Ground-state bootstrap of coupled anharmonic modes

On the whole of ℝ², with ħ = 1, H = 0.125p_x² + 0.5p_y² + V and
  V = x⁴ + 0.5y⁴ + 0.5x − x²y² − 0.5x³.
Bound the ground energy E₀ on both sides.

Bounds, including derived ones, are rounded outwards (lower ones down, upper ones up). Widths, growth factors and percentages come from the printed numbers, and keep two significant digits.

The ground state is invariant under y → −y. The partial derivatives of V are
  V_x = 4x³ − 2xy² − 1.5x² + 0.5
  V_y = −2x²y + 2y³
Stationarity, ⟨[H, O]⟩ = 0, gives
  O = xp_x: ⟨p_x²⟩ = 16⟨x⁴⟩ − 8⟨x²y²⟩ − 6⟨x³⟩ + 2⟨x⟩
  O = yp_y: ⟨p_y²⟩ = −2⟨x²y²⟩ + 2⟨y⁴⟩
  O = p_x: 4⟨x³⟩ − 2⟨xy²⟩ − 1.5⟨x²⟩ + 0.5 = 0
So E₀ = ⟨ε⟩, with ε = 3x⁴ − 3x²y² + 1.5y⁴ − 1.25x³ + 0.75x.

Every state has ⟨O†O⟩ ≥ 0, and the ground state also has ⟨O†[H, O]⟩ ≥ 0, as O cannot lower its energy. For O = ∂_x + W, with a polynomial W, these are ⟨P⟩ ≥ 0 and ⟨N⟩ ≥ 0, where
  P = 4xV_x + W² − W_x, N = ½V_xx − 2WV_x + 0.125W_x² + 0.5W_y², and likewise in the other variables, with their own ⟨p²⟩ from above as the first term of P.

From below:
  O = ∂_x + 0.7 + 1.2x − 1.2x² − 0.3y²: P₁ = 17.44x⁴ − 7.28x²y² + 0.09y⁴ − 8.88x³ − 0.72xy² − 0.24x² − 0.42y² + 6.08x − 0.71
  O = ∂_y + 0.7y: P₂ = −2x²y² + 2y⁴ + 0.49y² − 0.7
  ε − 0.125P₁ − 0.5P₂ = 0.82x⁴ − 1.09x²y² + 0.48875y⁴ − 0.14x³ + 0.09xy² + 0.03x² − 0.1925y² − 0.01x + 0.43875
This equals 0.36 + vᵀGv, where the positive pivots of G's Gaussian elimination show that it is a sum of squares:
  v = (y², x², x, 1), G = [0.48875, −0.545, 0.045, −0.09625; −0.545, 0.82, −0.07, 0.01; 0.045, −0.07, 0.01, −0.005; −0.09625, 0.01, −0.005, 0.07875], pivots ≈ 0.49, 0.21, 0.0040, 0.0084
Hence E₀ ≥ 0.36.

From above:
  O = ∂_x + 5.7x: N₃ = −45.6x⁴ + 22.8x²y² + 17.1x³ + 6x² − y² − 7.2x + 4.06125
  O = ∂_y + 2.7y: N₄ = 10.8x²y² − 10.8y⁴ − x² + 3y² + 3.645
  −ε − 0.08N₃ − 0.2N₄ + 0.1V_x = 0.648x⁴ − 0.984x²y² + 0.66y⁴ + 0.282x³ − 0.2xy² − 0.43x² − 0.52y² − 0.174x − 1.0039
This equals −1.85 + vᵀGv:
  v = (y², x², x, 1), G = [0.66, −0.492, −0.1, −0.26; −0.492, 0.648, 0.141, −0.24; −0.1, 0.141, 0.05, −0.087; −0.26, −0.24, −0.087, 0.8461], pivots ≈ 0.66, 0.28, 0.019, 0.045
Hence E₀ ≤ 1.85.

Give weight 1 to x and y and weight 2 to each momentum. Both conditions, for all O up to a total weight, and stationarity, for products of two such O, form a semidefinite program in the moments. Its least and greatest ⟨H⟩ bound E₀, and its duals are checked exactly. The width between the bounds is relative to the zero-point energy, E₀ − min V ≈ 0.852.

constraints | free moments | lower | upper | width | seconds
⟨V⟩ with position moments only | 8 | −0.1590 | none | — | 0.01
weight 2, without ⟨O†[H, O]⟩ ≥ 0 | 7 | 0.376 | none | — | 0.02
weight 2 (8 operators) | 10 | 0.376 | 1.581 | 1.4 | 0.04
weight 3 (16 operators) | 20 | 0.6862 | 0.754 | 0.080 | 0.06
weight 4 (30 operators) | 30 | 0.693381 | 0.6953 | 0.0023 | 0.1
weight 5 (50 operators) | 48 | 0.69347795 | 0.6934886 | 1.3×10⁻⁵ | 0.5
weight 6 (80 operators) | 65 | 0.693478670 | 0.693478749 | 9.3×10⁻⁸ | 2

Trial states give E₀ ≤ 0.6986 (Hartree product) and E₀ ≤ 0.693478682 (44 oscillator states a variable). The bootstrap's upper bound passes the first at weight 4.

With constraints left out at weight 4, each bound's distance from the opposite end of the best interval, [0.693478670, 0.693478682], grows by the factor in brackets:

restriction | lower | upper
momenta appear in no product | 0.681 (×130) | 1.572 (×480)
⟨O†O⟩ only without momenta | 0.428 (×2700) | 0.852 (×87)
⟨O†[H, O]⟩ ≥ 0 only to weight 3, stationarity kept | 0.6870 (×66) | 0.754 (×33)
⟨O†O⟩ only to weight 3 | 0.6895 (×41) | 0.719 (×14)
no O of weight 4 acts on y | 0.6902 (×34) | 0.735 (×23)

The same constraints bound other means. The further columns are uncertified.

mean of | certified at weight 4 | a loose optimum at weight 2, without ⟨O†[H, O]⟩ ≥ 0 | Hartree product state
x | [−0.1684, −0.1636] | 0.046 | −0.16
x² | [0.2251, 0.2278] | 0.46 | 0.22
y² | [0.3993, 0.4023] | 0.71 | 0.40
x²y² | [0.1013, 0.1033] | 0.33 | 0.088
x⁴ | [0.1288, 0.1303] | 0.22 | 0.12
p_x² | [1.371, 1.384] | 0.55 | 1.39

The covariance of x² and y² is in [0.0096, 0.0135], so they are correlated. A Gaussian with variances 0.18 and 0.37, centred at (−0.14, 0), gives E₀ ≤ 0.7309, above the best upper bound by 4.4% of the zero-point energy. The harmonic approximation min V + ½Σω, with min V ≈ −0.1590 and ω ≈ 0.656, 1.122, gives 0.73, which is provably too high.